A band-filling lower bound for the Hubbard model on the Shastry–Sutherland lattice at n = 7/8

Spin-½ electrons move on an infinite two-dimensional lattice with sites A, B, C and D in each cell. Each cell's bonds, with the far end's cell offset in brackets, are of two types:
  α (sides): A–B, A–C, B–D, C–D, B–A(1,0), D–C(1,0), C–A(0,1), D–B(0,1), with t = 1
  β (dimers): A–D, B–C(1,−1), with t = 1.4
Each site has five bonds.

  H = −Σ_bonds t T_ij + Σ_sites U d_i,

with T_ij = Σ_σ (c†_iσ c_jσ + h.c.), n_i = n_i↑ + n_i↓ and d_i = n_i↑ n_i↓. Here U = 8. There are n = 7/8 electrons per site, or 7/2 per cell, and e is the ground-state energy per site. How well does Pauli's principle for the Hubbard operators bound e?

Bounds are rounded outwards (lower ones down, upper ones up). Gaps and percentages come from the printed numbers.

All sites are equivalent, so a ground state averaged over lattice symmetries and spin rotations has ⟨n_iσ⟩ = 7/16. Split c_σ into ξ_σ = c_σ(1 − n_−σ) and η_σ = c_σ n_−σ. Their mean anticommutators are 9/16 and 7/16, with no cross term. On a site Σ_σ η†η = 2d and ξ†η = 0, so for any μ and λ, H − μN is a quadratic form in (ξ, η). Each level ε of the hopping matrix gives it the block [[ε − μ, ε − λ], [ε − λ, ε − μ + 4]]. Since 0 ≤ A†A ≤ {A, A†} for any sum A of these operators, the matching block of occupations lies between 0 and diag(9/16, 7/16). Its least energy f is the sum of the negative eigenvalues of that diagonal matrix times the form's block. They solve E² − τE + D = 0, with τ the product's trace and D its determinant. With both spins,
  e ≥ 0.875μ + 2 avg f(ε),
where avg is the mean over the levels.

At wave vector k the levels solve ε⁴ − (11.92 + 4 cos k₁ + 4 cos k₂)ε² + (11.2 + 11.2 cos k₁ + 11.2 cos k₂ + 5.6 cos(k₁ + k₂) + 5.6 cos(k₁ − k₂))ε + 7.8416 − 7.84 cos k₁ − 7.84 cos k₂ + 2 cos 2k₁ − 11.84 cos(k₁ + k₂) − 11.84 cos(k₁ − k₂) + 2 cos 2k₂ = 0. Let w sum the products of t over the walks of j steps from A to each site. By j:
    1: 1.4 on D; 1 on B(−1,0), C(0,−1), B, C. Σw² = 5.96.
    2: 5.96 on A; 2 on D(−1,−1), D(−1,0), D(0,−1), D; 1.4 on B(−1,0), B(−1,1), C(0,−1), B, C, B(0,1), C(1,−1), C(1,0); 1 on A(−1,0), A(0,−1), A(0,1), A(1,0). Σw² = 71.2016.
    3: 13.944 on D; 12.92 on 4 sites; 8.4 on A; 5.6 on D(−1,0), D(0,−1); 4.96 on 4 sites; 4.2 on 4 sites; 3 on 4 sites; 2.8 on 5 sites; 1.4 on 4 sites; 1 on 4 sites. Σw² ≈ 1251.4.
    4: 71.2016 on A; 47.52 on D; 39.68 on D(−1,0), D(0,−1); 39.088 on 4 sites; 35.76 on D(−1,−1); 30.688 on 4 sites; 27.76 on 4 sites; 11.84 on D(0,1), D(1,0); 11.2 on 4 sites; 9.92 on 4 sites; 8.4 on 4 sites; 7.92 on D(−1,1), D(1,−1); 5.6 on 4 sites; 4 on 4 sites; 3.92 on D(1,1); 2.8 on 8 sites; 1 on 4 sites. Σw² ≈ 26572.
The moment M_j = avg ε^j is (−1)^j w at the start, and M_2j = Σw². These and longer walks give M_1 = 0, M_2 = 5.96, M_3 = −8.4, M_4 = 71.2016, M_5 = −222.88, M_6 ≈ 1251.4, M_7 ≈ −5240.4 and M_8 ≈ 26572. Numbers marked ≈ are rounded from exact fractions, which the later steps use.

A site's |t| add up to 5.4, so x = ε/5.4 lies in [−1, 1], and any polynomial p(x) ≤ f there gives a bound. It suffices that p ≤ 0, p ≤ τ and p² − τp + D ≥ 0, which exact root isolation confirms. The mean of x^j is M_j/5.4^j, shown rounded where it is long.
  μ = 0.8, λ = −0.6: τ = ε + 0.95, D = (189/640)ε − 4599/6400, p = −2.361x² + 2.386x − 0.603, and 0.7 + 2(−0.603 − 2.361 × 149/729) gives e ≥ −1.4712.
  μ = 1, λ = −0.3: τ = ε + 0.75, D = (441/1280)ε − 19467/25600, p = 0.76x⁴ − 0.293x³ − 2.913x² + 2.677x − 0.622, and 0.875 + 2(−0.622 − 2.913 × 149/729 − 0.293 × (−0.053346) + 0.76 × 0.083736) gives e ≥ −1.4013.
  μ = 1, λ = −0.3: τ = ε + 0.75, D = (441/1280)ε − 19467/25600, p = −1.233x⁶ − 0.447x⁵ + 2.067x⁴ − 0.025x³ − 3.272x² + 2.64x − 0.596, and 0.875 + 2(−0.596 − 3.272 × 149/729 − 0.025 × (−0.053346) + 2.067 × 0.083736 − 0.447 × (−0.048540) − 1.233 × 0.050471) gives e ≥ −1.3868.
For the last, with each entry rounded from its exact value:
ε | τ | D | roots | f | p
−5.4 | −4.650 | −2.621 | −5.158, 0.508 | −5.158 | −5.202
−4.05 | −3.300 | −2.156 | −3.859, 0.559 | −3.859 | −3.865
−2.7 | −1.950 | −1.691 | −2.600, 0.650 | −2.600 | −2.607
−1.35 | −0.600 | −1.226 | −1.447, 0.847 | −1.447 | −1.452
0 | 0.750 | −0.760 | −0.574, 1.324 | −0.574 | −0.596
1.35 | 2.100 | −0.295 | −0.132, 2.232 | −0.132 | −0.134
2.7 | 3.450 | 0.170 | 0.050, 3.400 | 0 | −0.001
4.05 | 4.800 | 0.635 | 0.136, 4.664 | 0 | −0.139
5.4 | 6.150 | 1.100 | 0.184, 5.966 | 0 | −0.866

Upper bounds come from trial states. Uncorrelated sites, filled at random so as to minimize just the on-site terms, have energy 0. A Hartree–Fock state in a tripled cell (local spins up to 0.35, hardly any net spin) gives e ≤ −0.8729. Separate strips holding 13/15 of the bonds, in matrix-product states of bond dimension 120, give e ≤ −1.0635. A gap is the distance from a lower bound to −1.0635, relative to the energy 1.0635 gained over the uncorrelated sites.

Higher degrees use longer walks:
highest degree allowed | μ | λ | lower bound | gap | seconds
2 | 0.8 | −0.6 | −1.4712 | 38% | 0.2
4 | 1 | −0.3 | −1.4013 | 32% | 0.1
6 | 1 | −0.3 | −1.3868 | 30% | 0.2
8 | 1.06 | −0.3 | −1.3757 | 29% | 0.3
12 | 1.02 | −0.32 | −1.3748 | 29% | 0.5
16 | 1.03 | −0.32 | −1.3746 | 29% | 0.6
24 | 1.01 | −0.31 | −1.3737 | 29% | 1

Bounding the two parts of H separately gives −2.1761 for the free band (at degree 24) and 0 for the on-site term, a gap of 105%. The table's last row closes 72% of that. With λ = μ, so that no multiple of ξ†η = 0 is added to H − μ Σ c†c, degree 24 gives −1.7302 in place of −1.3737.

Anderson's bound instead spreads one cell of H − μN over equivalent terms of an operator h on the sites A00 B00 C00 D00 B01 C10, numbered from 1, and takes its lowest level over all particle numbers. Sites are named by position, so B10 is site B of cell (1,0). The best weights, at μ = 3.01, round to
  h = −1.19(T_12 + T_13)/2 − 3.95(T_24 + T_34)/2 − 2.86(T_45 + T_46)/2 − 2.88 T_14 + 0.08 T_56 + 6.65 d_1 + 3.32(d_2 + d_3)/2 + 21.19 d_4 + 0.84(d_5 + d_6)/2 − 2.89 n_1 − 1.65(n_2 + n_3)/2 − 7.26 n_4 − 0.24(n_5 + n_6)/2.
With 0, 1, 2, … electrons the lowest levels are about 0.00, −9.94, −15.14, −15.84, −16.27, −16.476, −16.477, −16.30, −16.06, −15.19, −12.97, −7.46, 7.92. The proved minimum gives e ≥ [−16.4769 + 3.01 × 3.5]/4 ≥ −1.4855. A separate certificate, not shown, has less rounded coefficients, and its own minimum over all particle numbers gives −1.4853.
Below, U varies, and new upper bounds are from mean-field states.
U | separate parts | degree 24 | cluster | upper bound
2 | −2.1761 | −1.8607 | −2.0878 | −1.7866
4 | −2.1761 | −1.6450 | −1.8355 | −1.4038
8 | −2.1761 | −1.3737 | −1.4853 | −1.0635
16 | −2.1761 | −1.1092 | −1.1544 | −0.5851
32 | −2.1761 | −0.9111 | −0.9231 | −0.4326
The cluster never beats the degree-24 bound here.

Result: −1.3737 ≤ e ≤ −1.0635, a gap of 29%. The lower bound comes from band filling at degree 24, by a separate certificate that is not shown. The best mean-field energy found, −0.8729, is too high by 0.1906 to 0.5008.